The order of 2 forms of Cl₂Si, by two-sided energy bounds

A. SiCl₂ lies in the yz plane, with z pointing from Si along the bisector of its two equal bonds. It has Si–Cl = 2.11 Å and ∠ClSiCl = 102°. Its state is the lowest ¹A₁ in C₂v, from 9a₁² 7b₂² 10a₁² 3b₁² 2a₂² 8b₂² 11a₁².
B. SiCl₂ lies in the yz plane, with z pointing from Si along the bisector of its two equal bonds. It has Si–Cl = 2.08 Å and ∠ClSiCl = 119°. Its state is the lowest ³B₁ in C₂v, from 9a₁² 7b₂² 10a₁² 3b₁² 2a₂² 8b₂² 11a₁¹ 4b₁¹.

At each geometry Ĥ is the Coulomb Hamiltonian of 14 electrons (34 more are frozen) in 10 orbitals: the highest occupied orbitals of restricted Hartree–Fock in cc-pVTZ, and the virtual combinations that complete the STO-3G space by largest overlap. Its rounded integrals define a finite-basis problem, not the continuum one. Bound the energy differences, in mEh, from k Lanczos steps on each Hartree–Fock (HF) determinant. Bounds are rounded outwards. Widths are taken from the printed bounds; other table entries, intermediate steps and diagnostics use unrounded values.

As exceptions, Ritz differences, bounds on differences and percentages based on them come from bounds that are already rounded. The percentage after “at least” is rounded down.

Count each spectrum from its own HF energy (−1208.055 Eh for A), so that the first Lanczos element is a₁ = 0. Later diagonal elements are a_k, and off-diagonal ones b_k. β is the second level rounded down, proved by an untimed Cholesky factorization of the whole matrix with its lowest state lifted. Percentages are the largest uncertified weights of excitations.
form | HF energy | states | second level | β | largest part of b₁² | b₁ | a₂ | b₂
A | 0 | 1294 | 81% 3b₁ → 4b₁ | 302 | 7.8% 9a₁² → 12a₁² | 192.37 | 1199.50 | 528.88
B | 57.72955 | 1748 | 84% 10a₁ → 11a₁ | 201 | 14% 9a₁ 7b₂ → 12a₁ 9b₂ | 153.23 | 1290.02 | 454.35

The lowest Ritz value U is an upper bound, and Temple's U − σ²/(β − U) a lower one. Lehmann's, the best from the same moments, is the lowest level after adding the diagonal element that makes β an eigenvalue. Take k = 2. For A, U = 1199.50/2 − √(1199.50²/4 + 192.37²) ≈ −30.10, with the residual σ = 528.88×30.10/√(192.37² + 30.10²) = 81.76, so Temple gives −30.10 − 81.76²/332.10 ≈ −50.3. Lehmann's extra element is 302 + 528.88²/(1199.50 − 302 + 192.37²/302) = 576.2, which gives −46.5. For B, U = 1290.02/2 − √(1290.02²/4 + 153.23²) ≈ −17.95, with the residual σ = 454.35×17.95/√(153.23² + 17.95²) = 52.86, so Temple gives −17.95 − 52.86²/218.95 ≈ −30.8. Lehmann's extra element is 201 + 454.35²/(1290.02 − 201 + 153.23²/201) = 372.2, which gives −29.2.

To enclose the difference between B and A (uncertified, 72.92), start from that of the HF energies, add a bound on the first one's correlation energy, and subtract the opposite bound on the second's. The correlation energies shown use Lehmann's bound:
k | ms | correlation, A | correlation, B | Ritz difference (no bound) | Temple | Lehmann | width/difference
1 | 7 | [−122.6, 0] | [−116.9, 0] | 57.7 | [−59.2, 180.4] | [−59.2, 180.4] | 3.3
2 | 14 | [−46.5, −30.0] | [−29.2, −17.9] | 69.8 | [56.9, 90.2] | [58.5, 86.4] | 0.38
3 | 19 | [−38.3, −33.6] | [−22.3, −19.4] | 71.93 | [67.8, 79.3] | [69.0, 76.7] | 0.11
4 | 24 | [−36.5, −34.7] | [−21.0, −19.9] | 72.53 | [70.6, 76.1] | [71.4, 74.4] | 0.041
6 | 36 | [−35.65, −35.33] | [−20.37, −20.20] | 72.86 | [72.54, 73.59] | [72.68, 73.18] | 0.0069
8 | 46 | [−35.499, −35.451] | [−20.298, −20.263] | 72.92 | [72.825, 73.048] | [72.882, 72.966] | 0.0012

Against the uncertified −35.48 and −20.28, the printed upper bounds at k = 4 are off by 0.78 and 0.38, which cancel to 0.4 in their difference. In the enclosure they add, along with Lehmann's 1.02 and 0.72, to 2.9 before its own rounding. The first row to prove that B lies above A is k = 2. Correlation within this space raises the difference by at least 26%.

form | largest weights (uncertified) | correlation, k = 8 | above A | kJ/mol | CCSD(T), kJ/mol
A | 96% RHF | [−35.499, −35.451] | 0 | 0 | 0
B | 98% ROHF | [−20.298, −20.263] | [72.882, 72.966] | [191.35, 191.58] | 222

No other symmetry of the same spin in this space falls below these bounds. The last column, uncertified, correlates the valence electrons in all of cc-pVTZ. It puts B 16% above the middle of its interval, an effect of the small space that the bounds do not cover.